Ground-state energy in the plane of matter with the Riesz repulsion 1/r⁹

Identical classical particles lie in the plane at mean density 1, with the pair energy v(r) = 1/r⁹. Bound e₀, the infimum of the energy per particle e over all periodic configurations, with any cell and any number of particles in it.

Bounds are rounded outwards (lower ones down, upper ones up). Gaps come from the printed bounds.

The potential is a mixture of Gaussians, v = ∫ exp(−τr²) dμ with dμ = τ^(7/2) dτ/Γ(9/2). Each is positive and has a positive transform, so it contributes at least the larger of 0 and [(π/τ) − 1]/2. So split v at τ = π into the narrow part s = Γ(9/2, πr²)/(Γ(9/2) r⁹) and the wide part w, with ŵ(k) = ∫₀^π (π/τ) exp(−π²k²/τ) dμ. Poisson summation gives
e = b + ½ Σ n s(r) + ½ Σ m ŵ(k),
where n is the mean number of partners at distance r, m ≥ 0 is the Bragg intensity at |k| > 0 (1 for each reciprocal vector of a lattice), and transforms use exp(−2πik·x). Both sums are nonnegative, as in Onsager's argument, so e₀ ≥ b = [ŵ(0) − w(0)]/2 ≈ (4.2409 − 3.2985)/2, which rounds down to 0.4712.

Crystals, with both sums taken over all shells and their tails bounded:
crystal | first two r (n) | ½ Σ n s | first two k (m) | ½ Σ m ŵ | e, at most
triangular | 1.075 (6), 1.861 (6) | 0.959 | 1.075 (6), 1.861 (6) | 0.155 | 1.586
square | 1 (4), 1.414 (4) | 1.4388 | 1 (4), 1.414 (4) | 0.1857 | 2.096
kagome | 0.931 (4), 1.612 (4) | 3.036 | 0.62 (0.67), 1.075 (0.67) | 0.353 | 3.861
honeycomb | 0.877 (3), 1.52 (6) | 4.137 | 0.76 (1.5), 1.316 (6) | 0.341 | 4.950
Carried to more digits, the first has e ≤ 1.5853021036.

The sums can't both be small. For any radial Schwartz function g, Σ n g(r) − Σ m ĝ(k) = ĝ(0) − g(0), so g ≤ s and ĝ ≥ −ŵ give Cohn and Kumar's bound e₀ ≥ b + [ĝ(0) − g(0)]/2. One shell, the same in r and k, satisfies this identity for every cubic in x = πr² times e⁻ˣ if 2x² − 9x + 6 = 0 and n = m = eˣ/(2x − 1). The larger root is x = 3.686, so r = 1.0832 and n = 6.260. A cubic can thus gain at most (6.260/2)(0.2915 + 0.04836), which rounds up to 1.07. With x = πr² and y = πk², the transform takes x, x², x³ times e⁻ˣ to 1 − y, 2 − 4y + y², 6 − 18y + 9y² − y³ times e⁻ʸ. So
g = (7.402 + 1.743x + 1.731x² − 0.5138x³) e⁻ˣ has
ĝ = (9.5242 + 0.5814y − 2.8932y² + 0.5138y³) e⁻ʸ.
Interval arithmetic proves both inequalities for this pair, which gains 1.0611: e₀ ≥ 1.532.

Optimized polynomials, verified in the same way. Gaps are relative to the upper bound. The shells (uncertified) are the first with a weight over 0.001 in the relaxed optimum, the cheapest n, m ≥ 0 that obey Poisson's formula to that degree. No configuration need have them.
degree | r (n) | k (m) | lower bound | gap | seconds
3 | 1.083 (6.26) | 1.083 (6.26) | 1.5349 | 3.2% | 0.05
7 | 1.075 (6.03), 1.92 (9.31) | 1.075 (6.03), 1.92 (9.31) | 1.58016 | 0.32% | 0.1
11 | 1.075 (6.01), 1.884 (7.32) | 1.075 (6.01), 1.884 (7.32) | 1.58374 | 0.099% | 0.1
19 | 1.075 (6), 1.861 (6) | 1.075 (6), 1.861 (6) | 1.58529881 | 0.00021% | 0.2
31 | 1.075 (6), 1.861 (6) | 1.075 (6), 1.861 (6) | 1.5853020986 | 3.2×10⁻⁷% | 0.4
So 1.5853020986 ≤ e₀ ≤ 1.5853021036.

With the g of degree 31, Σ n (s − g) is at most twice the gap of 5.0×10⁻⁹ in any configuration at least as good as the best crystal here. For r ≤ 0.85, s − g ≥ 2.1, so a particle averages at most 4.8×10⁻⁹ partners there, where an ideal gas has 2.3. For r ≤ 0.95, s − g ≥ 0.32, so a particle averages at most 3.2×10⁻⁸ partners there, where an ideal gas has 2.8. For 1.25 ≤ r ≤ 1.55, s − g ≥ 0.032, so a particle averages at most 3.2×10⁻⁷ partners there, where an ideal gas has 2.6.